Li₃H⁹⁺ as an irregular planar cluster: a lower bound from the local energy of a combination of Slater functions

An electron moves around these fixed nuclei, with positions (x, y, z) in bohr:
  1: charge 1 at (−0.65, −0.07, 0)
  2: charge 3 at (−0.12, −0.21, 0)
  3: charge 3 at (−0.15, 0.27, 0)
  4: charge 3 at (0.28, −0.07, 0)
E is the ground-state energy. In atomic units, without the constant repulsion between the nuclei, H = −∇²/2 + V, where V is the sum over the nuclei of −(charge)/(distance from the nucleus). Write Δ for ∇².
A variational calculation with many Gaussians gives E ≈ −20.324 (computed). The task is to prove a lower bound without a basis set.

Terms that are alike share a coefficient, and are written as sums:
  Σ is over all the nuclei
  Σ_A is over nucleus 1
  Σ_B is over nucleus 2
  Σ_D is over nucleus 4
  Σ_K is over the pair (2, 4), 0.42 apart
  Σ_L is over the pair (2, 3), 0.48 apart
  Σ_M is over the pair (1, 2), 0.55 apart
  Σ_N is over the pair (3, 4), 0.55 apart
  Σ_O is over the pair (1, 3), 0.60 apart
  Σ_U is over the triple (1, 2, 3)
Inside a sum, a, b and d are the electron's distances from the first, second and third nucleus. So |∇a| = 1 and Δa = 2/a, and c = ∇a·∇b is the cosine of the angle between the directions to the two nuclei. Also r² = x² + y² + z².

For a positive function P, which may have cusps but no kink across a surface, the local energy of φ = P is
  W = Hφ/φ = V − ΔP/(2P).
For any state ψ, integration by parts gives ⟨ψ|H − W|ψ⟩ = ∫|∇ψ − ψ∇φ/φ|²/2 ≥ 0, so E ≥ inf W (Barta's inequality). If P is a linear combination of fixed functions, W ≥ a given bound is one linear constraint on the coefficients for each point, so the best bound comes from linear programs, and needs no integrals. Only a few constraints are active. Adding a multiple of f to P changes W at the rate ((V − W)f − Δf/2)/P. The sum of these rates, weighted by the active constraints' Lagrange multipliers, is the rate at which the best bound starts to change, so it gives the coefficient's sign. The exception is an f that outgrows P far away, as a negative coefficient would then make P negative. Limits are for ε → 0⁺. Where W diverges, the constraint is that its leading coefficient is not negative, and the rates are those of that coefficient. The rates use the printed coefficients. Multipliers and optimized values are only computed. The multipliers add up to 1, apart from those where W diverges, and negligible ones are left out. “Proved” means that P > 0 and W ≥ the bound were verified for all configurations by interval arithmetic on boxes, with 1/r as a coordinate far away, and with each pole bounded through its coefficient. Proved bounds are rounded down, and the gaps and their percentages come from the bounds and E as printed.

Far away, W tends to −k²/2 if P falls off as exp(−kr), so the bound can only approach E if k ≤ √(−2E) ≈ 6.38. Start with equal orbitals on all the nuclei, P = Σ(exp(−5.5a)). At a nucleus, W has a pole with coefficient 5.5/P minus the charge. For one nucleus of each kind:
  nucleus 1: P ≈ 1.091, coefficient 4.041
  nucleus 2: P ≈ 1.217, coefficient 1.519
  nucleus 3: P ≈ 1.156, coefficient 1.758
  nucleus 4: P ≈ 1.152, coefficient 1.774
No pole is negative, and E ≥ −29.5 is proved, which leaves a gap of 9.2 to the computed E. W is lowest at (−0.01, 0.02, 0), 0.25 from nucleus 2, which is constraint (1).

Each new term comes from a scan of simple ones, with exponents and constants sized from the variational calculation. Every candidate in turn is added, with all the coefficients roughly optimized, and is set aside if that fails or makes them very large. One of the rest is picked by how close its bound comes to the computed E, with a penalty for a long formula. The other candidates shown are sampled afterwards, favouring those that gain, but leaving out any that beat it or nearly tie. Pairs of the candidates shown are tried too, though some may be skipped. A pair is kept only if it looks clearly better than those tried that include the term picked and have no tiny coefficient. The search also tries dropping a term that it added earlier. These tries are reported only when they are adopted.

Round 1. About 180 candidates are tried for a term βf, including these:
  f = Σ_O((a² − b²) exp(−10a)), Δf = Σ_O((−60a + 20b²/a + 100a² − 100b² + 40bc) exp(−10a)).
  f = Σ_L(exp(−2.75a − 2.75b)), Δf = Σ_L((−5.5/a − 5.5/b + 15.125(1 + c)) exp(−2.75a − 2.75b)).
  f = exp(−10√(0.3 + r²)), Δf = (100r²/(0.3 + r²) + 10r²/((0.3 + r²)√(0.3 + r²)) − 30/√(0.3 + r²)) exp(−10√(0.3 + r²)).
  f = Σ_N((a − b)² exp(−2.75a − 2.75b)), Δf = Σ_N((4(a − b)/a − 5.5(a − b)²/a − 4(a − b)/b − 5.5(a − b)²/b + 4(1 − c) + 15.125(1 + c)(a − b)²) exp(−2.75a − 2.75b)).
  f = Σ_A(exp(−5.5a)), Δf = Σ_A((30.25 − 11/a) exp(−5.5a)).
  f = z² exp(−10√(0.1 + r²)), Δf = (2 + 100r²z²/(0.1 + r²) + 10r²z²/((0.1 + r²)√(0.1 + r²)) − 70z²/√(0.1 + r²)) exp(−10√(0.1 + r²)).
  f = Σ_N(ab exp(−2.75a − 2.75b)), Δf = Σ_N((2a/b + 2b/a − 5.5a(2 + c) − 5.5b(2 + c) + 2c + 15.125ab(1 + c)) exp(−2.75a − 2.75b)). It outgrows P far away, so β ≥ 0.
With all the coefficients optimized again:
  f | rate at (1) | best β | bound
  Σ_O((a² − b²) exp(−10a)) | −0.0050 | no gain (meaning under about 1% of what is left to gain)
  Σ_L(exp(−2.75a − 2.75b)) | 4.4 | 1.8 | −27.3
  exp(−10√(0.3 + r²)) | 0.14 | 150 | −23.7
  Σ_N((a − b)² exp(−2.75a − 2.75b)) | −1.0 | −5.0 | −27.1
  Σ_A(exp(−5.5a)) | −0.46 | −0.98 | −29.0
  z² exp(−10√(0.1 + r²)) | −0.063 | −13 | −28.7
  Σ_N(ab exp(−2.75a − 2.75b)) | 0.072 | 8.3 | −29.0
Keep exp(−10√(0.3 + r²)), so that P = Σ(exp(−5.5a)) + β exp(−10√(0.3 + r²)).
With β = 150, E ≥ −23.7 is proved, which leaves a gap of 3.4.
At the optimum, the active constraints are:
  (1) (−0.34, 0.08, 0), 0.27 from nucleus 3: multiplier 0.66
  (2) (−0.01, 0.03, 0.68), 0.73 from nuclei 2 and 3: multiplier 0.34

Round 2. About 180 candidates are tried for a term γf, including these:
  f = Σ_A(a² exp(−5.5a)), Δf = Σ_A((6 − 33a + 30.25a²) exp(−5.5a)). It outgrows P far away, so γ ≥ 0.
  f = Σ_L((b − a) exp(−5.5b)), Δf = Σ_L((−2/a + 2/b − 22 + 11a/b − 30.25a + 30.25b + 11c) exp(−5.5b)).
  f = Σ_N((a − b)² exp(−2.75a − 2.75b)).
  f = z² exp(−5.5√(0.3 + r²))/(0.3 + r²), Δf = (2/(0.3 + r²) − 38.5z²/((0.3 + r²)√(0.3 + r²)) − 14z²/(0.3 + r²)² + 30.25r²z²/(0.3 + r²)² + 27.5r²z²/((0.3 + r²)²√(0.3 + r²)) + 8r²z²/(0.3 + r²)³) exp(−5.5√(0.3 + r²)).
  f = Σ_U(exp(−1.9a − 1.9b − 1.9d)).
  f = Σ_O(a² exp(−5.5b)), Δf = Σ_O((6 − 11a²/b + 30.25a² − 22ac) exp(−5.5b)). It outgrows P far away, so γ ≥ 0.
With all the coefficients optimized again:
  f | rates at (1), (2) | weighted sum | best γ | bound
  Σ_A(a² exp(−5.5a)) | 0.095, 0.58 | 0.26 | 2.1 | −23.5
  Σ_L((b − a) exp(−5.5b)) | 1.5, 0.26 | 1.1 | 0.63 | −23.1
  Σ_N((a − b)² exp(−2.75a − 2.75b)) | 0.0630, −0.114 | 0.0028 | no gain
  z² exp(−5.5√(0.3 + r²))/(0.3 + r²) | −0.086, 1.1 | 0.32 | 0.35 | −23.6
  Σ_U(exp(−1.9a − 1.9b − 1.9d)) | 2.8, 0.47 | 2.0 | 0.27 | −23.2
  Σ_O(a² exp(−5.5b)) | −1.9, 1.6 | −0.71 | no gain
Keep Σ_L((b − a) exp(−5.5b)), so that P = Σ(exp(−5.5a)) + β exp(−10√(0.3 + r²)) + γ Σ_L((b − a) exp(−5.5b)).
With γ = 0.6 and β = 115, E ≥ −23.1 is proved, which leaves a gap of 2.8.
At the optimum, the active constraints are:
  (1) (−0.01, 0.02, 0.66), 0.71 from nucleus 2: multiplier 0.53
  (2) (0.1, −0.21, 0), 0.22 from nucleus 2: multiplier 0.47
  (3) (ε − 0.15, 0.27, 0), on nucleus 3: the coefficient of 1/ε in W, multiplier 0.083

Round 3. About 180 candidates are tried for a term δf, including these:
  f = Σ_O((a − b) exp(−5.5a)), Δf = Σ_O((2/a − 2/b − 22 + 11b/a + 30.25a − 30.25b + 11c) exp(−5.5a)).
  f = Σ_B(a exp(−5.5a)), Δf = Σ_B((2/a − 22 + 30.25a) exp(−5.5a)). It outgrows P far away, so δ ≥ 0.
  f = Σ_O(exp(−5.5a − 2.75b)), Δf = Σ_O((−11/a − 5.5/b + 7.5625(5 + 4c)) exp(−5.5a − 2.75b)).
  f = Σ_A(a exp(−10a)), Δf = Σ_A((2/a − 40 + 100a) exp(−10a)).
  f = Σ_O(a exp(−5.5b)), Δf = Σ_O((2/a − 11a/b + 30.25a − 11c) exp(−5.5b)). It outgrows P far away, so δ ≥ 0.
With all the coefficients optimized again:
  f | rates at (1), (2), (3) | weighted sum | best δ | bound
  Σ_O((a − b) exp(−5.5a)) | 0.12, −0.023, −0.028 | 0.050 | 1.2 | −23.03
  Σ_B(a exp(−5.5a)) | 1.3, 0.25, −0.097 | 0.80 | 0.30 | −22.87
  Σ_O(exp(−5.5a − 2.75b)) | −0.11, −0.094, −0.010 | −0.10 | no gain
  Σ_A(a exp(−10a)) | −0.021, −0.014, −0.0041 | −0.018 | −3.1 | −23.02
  Σ_O(a exp(−5.5b)) | 1.1, −0.52, 1.4 | 0.45 | no gain
Keep Σ_B(a exp(−5.5a)), so that P = Σ(exp(−5.5a)) + β exp(−10√(0.3 + r²)) + γ Σ_L((b − a) exp(−5.5b)) + δ Σ_B(a exp(−5.5a)).
With δ = 0.3, γ = 0.58 and β = 120, E ≥ −23 is proved, which leaves a gap of 2.7.

Round 4. So far k = 5.5. Try other values in P = Σ(exp(−ka)) + β exp(−10√(0.3 + r²)) + γ Σ_L((b − a) exp(−kb)) + δ Σ_B(a exp(−ka)), optimizing the coefficients for each:
  k = 4.5: −26.01
  k = 5.1: −23.57
  k = 5.5: −22.87
  k = 5.9: −23.31
  k = 6.3: −24.27
So k stays at 5.5.

Round 5. About 180 candidates are tried for a term ηf, including these:
  f = Σ_K(exp(−2.75a − 2.75b)/(a + b)), Δf = Σ_K((−5.5/(a(a + b)) − 5.5/(b(a + b)) + 15.125(1 + c)/(a + b) − 2/(a(a + b)²) − 2/(b(a + b)²) + 11(1 + c)/(a + b)² + 4(1 + c)/(a + b)³) exp(−2.75a − 2.75b)).
  f = Σ_K(exp(−4.4a − 1.1b)), Δf = Σ_K((−8.8/a − 2.2/b + 1.21(17 + 8c)) exp(−4.4a − 1.1b)).
  f = Σ_A(exp(−5.5a)).
  f = Σ_B(a² exp(−15a)), Δf = Σ_B((6 − 90a + 225a²) exp(−15a)).
  f = Σ_B(a² exp(−10a)), Δf = Σ_B((6 − 60a + 100a²) exp(−10a)).
With all the coefficients optimized again:
  f | best η | bound
  Σ_K(exp(−2.75a − 2.75b)/(a + b)) | 0.024 | −22.75
  Σ_K(exp(−4.4a − 1.1b)) | 0.027 | −22.83
  Σ_A(exp(−5.5a)) | −0.71 | −22.65
  Σ_B(a² exp(−15a)) | no gain
  Σ_B(a² exp(−10a)) | no gain
Keep Σ_A(exp(−5.5a)), so that P = Σ(exp(−5.5a)) + β exp(−10√(0.3 + r²)) + γ Σ_L((b − a) exp(−5.5b)) + δ Σ_B(a exp(−5.5a)) + η Σ_A(exp(−5.5a)).
With η = −0.7, δ = 0.5, γ = 0.6 and β = 120, E ≥ −22.8 is proved, which leaves a gap of 2.5.

Round 6. About 180 candidates are tried for a term ζf, including these:
  f = Σ_K(exp(−5.5a − 2.75b)), Δf = Σ_K((−11/a − 5.5/b + 7.5625(5 + 4c)) exp(−5.5a − 2.75b)).
  f = Σ_D(a exp(−5.5a)), Δf = Σ_D((2/a − 22 + 30.25a) exp(−5.5a)).
  f = Σ_K((b − a) exp(−5.5b)), Δf = Σ_K((−2/a + 2/b − 22 + 11a/b − 30.25a + 30.25b + 11c) exp(−5.5b)).
  f = Σ_O(ab exp(−7.5a − 7.5b)), Δf = Σ_O((2a/b + 2b/a − 15a(2 + c) − 15b(2 + c) + 2c + 112.5ab(1 + c)) exp(−7.5a − 7.5b)).
  f = Σ_L((a + b)² exp(−2.75a − 2.75b)), Δf = Σ_L((4(a + b)/a − 5.5(a + b)²/a + 4(a + b)/b − 5.5(a + b)²/b + 4(1 + c) − 22(1 + c)(a + b) + 15.125(1 + c)(a + b)²) exp(−2.75a − 2.75b)). It outgrows P far away, so ζ ≥ 0.
  f = Σ_N((a − b)² exp(−2.75a − 2.75b)).
With all the coefficients optimized again:
  f | best ζ | bound
  Σ_K(exp(−5.5a − 2.75b)) | 0.47 | −22.29
  Σ_D(a exp(−5.5a)) | no gain
  Σ_K((b − a) exp(−5.5b)) | 0.75 | −22.02
  Σ_O(ab exp(−7.5a − 7.5b)) | 13 | −22.63
  Σ_L((a + b)² exp(−2.75a − 2.75b)) | no gain
  Σ_N((a − b)² exp(−2.75a − 2.75b)) | no gain
Keep Σ_K((b − a) exp(−5.5b)), so that P = Σ(exp(−5.5a)) + β exp(−10√(0.3 + r²)) + γ Σ_L((b − a) exp(−5.5b)) + δ Σ_B(a exp(−5.5a)) + η Σ_A(exp(−5.5a)) + ζ Σ_K((b − a) exp(−5.5b)).
With ζ = 0.75, η = −0.8, δ = 1.5, γ = 0.78 and β = 40, E ≥ −22.08 is proved, which leaves a gap of 1.8.
At the optimum, the active constraints are:
  (1) (−0.385, 0.028, 0), 0.28 from nucleus 1: multiplier 0.64
  (2) (−0.052, −0.114, 0), 0.12 from nucleus 2: multiplier 0.19
  (3) (0.22, 0.06, 0), 0.14 from nucleus 4: multiplier 0.14
  (4) (−0.13, 0.32, 0), 0.054 from nucleus 3: multiplier 0.03

Round 7. About 180 candidates are tried for a term κf, including these:
  f = y exp(−10√(0.1 + r²)), Δf = (100r²y/(0.1 + r²) + 10r²y/((0.1 + r²)√(0.1 + r²)) − 50y/√(0.1 + r²)) exp(−10√(0.1 + r²)).
  f = Σ_M((a − b) exp(−5.5a)), Δf = Σ_M((2/a − 2/b − 22 + 11b/a + 30.25a − 30.25b + 11c) exp(−5.5a)).
  f = y exp(−5.5√(0.1 + r²))/(0.1 + r²), Δf = (−27.5y/((0.1 + r²)√(0.1 + r²)) − 10y/(0.1 + r²)² + 30.25r²y/(0.1 + r²)² + 27.5r²y/((0.1 + r²)²√(0.1 + r²)) + 8r²y/(0.1 + r²)³) exp(−5.5√(0.1 + r²)).
  f = Σ_M(exp(−5.5a − 2.75b)), Δf = Σ_M((−11/a − 5.5/b + 7.5625(5 + 4c)) exp(−5.5a − 2.75b)).
  f = Σ_O(exp(−5a − 5b)), Δf = Σ_O((−10/a − 10/b + 50 + 50c) exp(−5a − 5b)).
With all the coefficients optimized again:
  f | rates at (1), (2), (3), (4) | weighted sum | best κ | bound
  y exp(−10√(0.1 + r²)) | 0.0042, −0.15, 0.049, −0.11 | −0.022 | no gain
  Σ_M((a − b) exp(−5.5a)) | 3.1, −0.13, −0.093, −0.15 | 1.9 | 0.17 | −21.70
  y exp(−5.5√(0.1 + r²))/(0.1 + r²) | 0.13, −6.9, 1.8, −4.6 | −1.1 | no gain
  Σ_M(exp(−5.5a − 2.75b)) | 1.9, −0.39, −0.11, −0.58 | 1.1 | 0.50 | −21.72
  Σ_O(exp(−5a − 5b)) | 2.5, −0.21, −0.085, 0.35 | 1.6 | 0.34 | −21.72
Keep Σ_M((a − b) exp(−5.5a)), so that P = Σ(exp(−5.5a)) + β exp(−10√(0.3 + r²)) + γ Σ_L((b − a) exp(−5.5b)) + δ Σ_B(a exp(−5.5a)) + η Σ_A(exp(−5.5a)) + ζ Σ_K((b − a) exp(−5.5b)) + κ Σ_M((a − b) exp(−5.5a)).
With κ = 0.2, ζ = 0.7, η = −0.8, δ = 1, γ = 0.77 and β = 50, E ≥ −21.75 is proved, which leaves a gap of 1.4.

In all, P = Σ(exp(−5.5a)) + 50 exp(−10√(0.3 + r²)) + 0.77 Σ_L((b − a) exp(−5.5b)) + Σ_B(a exp(−5.5a)) − 0.8 Σ_A(exp(−5.5a)) + 0.7 Σ_K((b − a) exp(−5.5b)) + 0.2 Σ_M((a − b) exp(−5.5a))
gives E ≥ −21.75. The gap is 7.0% of the binding energy, −E.